One electron on the bare nuclei of CCl₂O (SMILES O=C(Cl)Cl)

The 4 nuclei of CCl₂O are fixed by this idealized Z-matrix, in bohr and degrees:
O1
C2 O1 2.3
Cl3 C2 3.3 O1 124
Cl4 C2 3.3 O1 124 Cl3 180
One nonrelativistic electron in ℝ³ has H = −½Δ − Σ Zᵢ/rᵢ in atomic units. We enclose the deepest levels of this ion, CCl₂O⁴⁷⁺.

Bounds are rounded outwards (lower ones down, upper ones up). Percentages come from the printed numbers.

Near a nucleus Z, the other 3 attract by Φ + U₁ + U₂ + …, where the multipole Uₗ has the angular mean square (Mₗrˡ)²/(2l+1), so M₁ is the field. Its 1s level should be near e = −Z²/2 − Φ. Distances are shown rounded, but all sums use them unrounded.
Cl3 and Cl4: Φ = 8/4.97 + 6/3.3 + 17/5.47 ≈ 6.536, so e ≈ −151.036. The fields at Cl3, 0.57 from Cl4, 0.55 from C2 and 0.32 from O1, combine to M₁ = 1.34; M₂ = 0.279 and M₃ = 0.063.

Cutting space into disjoint balls and their exterior, with Neumann conditions, lowers every level. For a nucleus alone in a ball of radius d, the slopes of hydrogen's regular s and p solutions at Zd give floors, in units of Z²: Cl (d = 0.9) has its first two levels above −0.501×289 and −0.126×289; O (d = 0.6) has no level under −0.509×64; C (d = 0.7) has no level under −0.522×36. In Cl3's ball the others attract by at most Σ Z/(distance − 0.9) ≈ 8/4.07 + 6/2.4 + 17/4.57, which rounds up to 8.2. The exterior's potential is harmonic, so it is lowest on some ball's surface. For each ball, here are that attraction, the floors under its first two levels, and the floor under the potential on its surface.
ball | others | first | second | surface
O1 | 11.4 | −44.0 | – | −24.8
C2 | 18.1 | −36.9 | – | −26.7
Cl3, Cl4 | 8.2 | −153.0 | −44.7 | −27.1
So at most 2 levels lie under ρ = −44.7, set by Cl3's second level, and the ground energy is at least −153, against −1152 for the united atom. The balls tried give no ρ a full hartree above the 1s levels of C and O, so those aren't enclosed.

With that count, Temple's lower bound lies about σ²/(−44.7 − e) under the energy of a trial function with variance σ². A plain 1s has σ² ≈ M₁²/Z² + 9M₂²/2Z⁴ + 45M₃²/Z⁶. The factor 1 + Σ Uₗ(1/(lZ²) + r/((l+1)Z)), over l ≤ L, cancels those multipoles and gains about 9M₁²/4Z⁴ + 15M₂²/2Z⁶ + 525M₃²/8Z⁸.
Cl3 and Cl4: σ² ≈ 1.34²/289 + 0.279²/18560 + 0.063²/536390 ≈ 0.0062, and with every remainder bounded it is at most 0.0062, costing 0.0062/106 = 5.8×10⁻⁵. Polarizing gains 4.8×10⁻⁵ + 2.4×10⁻⁸ + 3.7×10⁻¹¹, and leaves σ² ≤ 4.6×10⁻⁶, 2.5×10⁻⁸, 1.7×10⁻⁸ for L = 1, 2, 3.

Lehmann's method treats the 2 functions together: if (H−λ)(H−ρ) is negative on the span of m of them, m levels lie between λ and ρ. Terms between sites are bounded by Cauchy–Schwarz. This and Ritz's upper bounds take 0.1 s of interval arithmetic. The table has each level's enclosure without polarization, its widths before rounding as L grows, and the best enclosure.
level | near | L=0 | widths at L=1, 2, 3 | best | width/Φ
1 | Cl3/Cl4 | [−151.035879, −151.035819] | 4×10⁻⁸, 2×10⁻¹⁰, 1×10⁻¹⁰ | [−151.035867991, −151.035867990] | 2×10⁻⁸%
2 | Cl3/Cl4 | [−151.035879, −151.035819] | 4×10⁻⁸, 2×10⁻¹⁰, 1×10⁻¹⁰ | [−151.035867991, −151.035867990] | 2×10⁻⁸%

Cl3 and Cl4, 5.47 apart, have an element of H − e of at most 6×10⁻¹⁷ between their functions. Levels 1 and 2 aren't resolved, and differ by at most 1.0×10⁻⁹. The balls' −153 was 1.3% too low.